Young-diagram inequalities for an SU(3) strip with three sites, one square and three pentagons per cell

For each n ∈ ℤ, the sites aₙ, bₙ and cₙ have three states (colours), P swaps two sites, and

H = Σₙ [P(aₙ, bₙ) + P(bₙ, cₙ₊₁) + P(aₙ, cₙ) + P(cₙ, aₙ₊₁) + P(cₙ, aₙ₊₂)].

Bound the ground-state energy per cell, e, in exact rationals.

Bounds and percentage ranges are rounded outwards (lower ends down, upper ends up). The gap and percentages come from the printed bounds.

Averaged over n, let x = ⟨P(aₙ, bₙ) + P(bₙ, cₙ₊₁)⟩/2, y = ⟨P(aₙ, cₙ)⟩, z = ⟨P(cₙ, aₙ₊₁)⟩ and u = ⟨P(cₙ, aₙ₊₂)⟩, so that e = 2x + y + z + u. A block here is two groups of sites, with one coupling inside each and one between them. The sum P(A) of all swaps in a group equals Σ(column − row) over the boxes of its Young diagram, which has at most three rows and is written by row lengths. The swaps across are P(A; B) = P(A ∪ B) − P(A) − P(B), and α⊗β → γ gives the diagrams of A, B and A ∪ B. A block's lowest level, averaged over its images under the lattice's symmetries, is a linear inequality on the means, and a linear program combines these.

Single bonds give x ≥ −1, y ≥ −1, z ≥ −1 and u ≥ −1, so e ≥ −2 − 1 − 1 − 1 = −5. Such blocks of three gain nothing in x, y, z and u alone.

Blocks of four sites:
- P(c₁, b₃, c₃; a₃) is least for [21]⊗[1] → [211], at −2 − 0 = −2, so x + y + u ≥ −2 (the last optimum had −3).
- P(c₁, c₂; a₂, a₃) is least for [11]⊗[2] → [211], at −2 + 1 − 1 = −2, tied with [2]⊗[11] → [211] and [2]⊗[2] → [22], so y + 2z + u ≥ −2 (was −4).
Then e = (3/2)x + (1/2)(x + y + u) + (1/2)(y + 2z + u) ≥ −3/2 − 1 − 1 = −7/2 = −3.5. An optimal point is x = −1, y = −1/2, z = −1/2, u = −1/2.

Blocks of five sites:
- P(c₁, c₂, b₃, c₃; a₃) is least for [22]⊗[1] → [221], at −2 − 0 = −2, tied with [31]⊗[1] → [311], so x + y + z + u ≥ −2 (was −5/2).
Then e = x + (x + y + z + u) ≥ −1 − 2 = −3. An optimal point is x = −1, y = 0, z = −1, u = 0. Such blocks of six gain nothing in x, y, z and u alone.

All two-group blocks of up to six among nine consecutive sites (ordered a₁, b₁, c₁, a₂, …), with 17 unknowns, stay at −3.

From above, take products of antisymmetrized blocks. A swap is −1 inside one, and between blocks its mean is the chance of equal colours. Periods of 1, 2, 3 and 4 cells were searched.
- Single sites, repeated every cell: give colour 1 to a₁, colour 2 to b₁ and colour 3 to c₁. Then x = 0, y = 0, z = 0 and u = 0, so e ≤ 0.
- Pairs, repeated every cell: antisymmetrize a₁b₁ in colours {1, 2}; give colour 3 to c₁. Then x = (−1 + 0)/2 = −1/2, y = 0, z = 0 and u = 0, so e ≤ −1.
- Up to three sites: nothing lower was found.

Numerically, weighted clusters of 9 sites certify e ≥ −2.802 (0.7 s for the best cluster tried), and a matrix-product state of bond dimension 32 certifies e ≤ −2.057 (6 s). The gap between the rational bounds −3 and −1 is 2.00, about 54% of the best upper bound's depth below the infinite-temperature energy of 5/3. By the numerical bounds, the rational lower bound's own error is 9 to 48% of that gap.

The matrix-product state has x = −0.691, y = −0.296, z = −0.264 and u = −0.116 (uncertified).

With coupling J on the u bonds, e = 2x + y + z + Ju. Other blocks then matter too:
- P(c₁, b₂, c₂; a₂) is least for [21]⊗[1] → [211], at −2 − 0 = −2, so x + y + z ≥ −2.

J | optimal x, y, z, u | e ≥
0 to 1 | −1, 0, −1, 0 | −3
1 to 4 | −1, 0, 0, −1 | −2 − J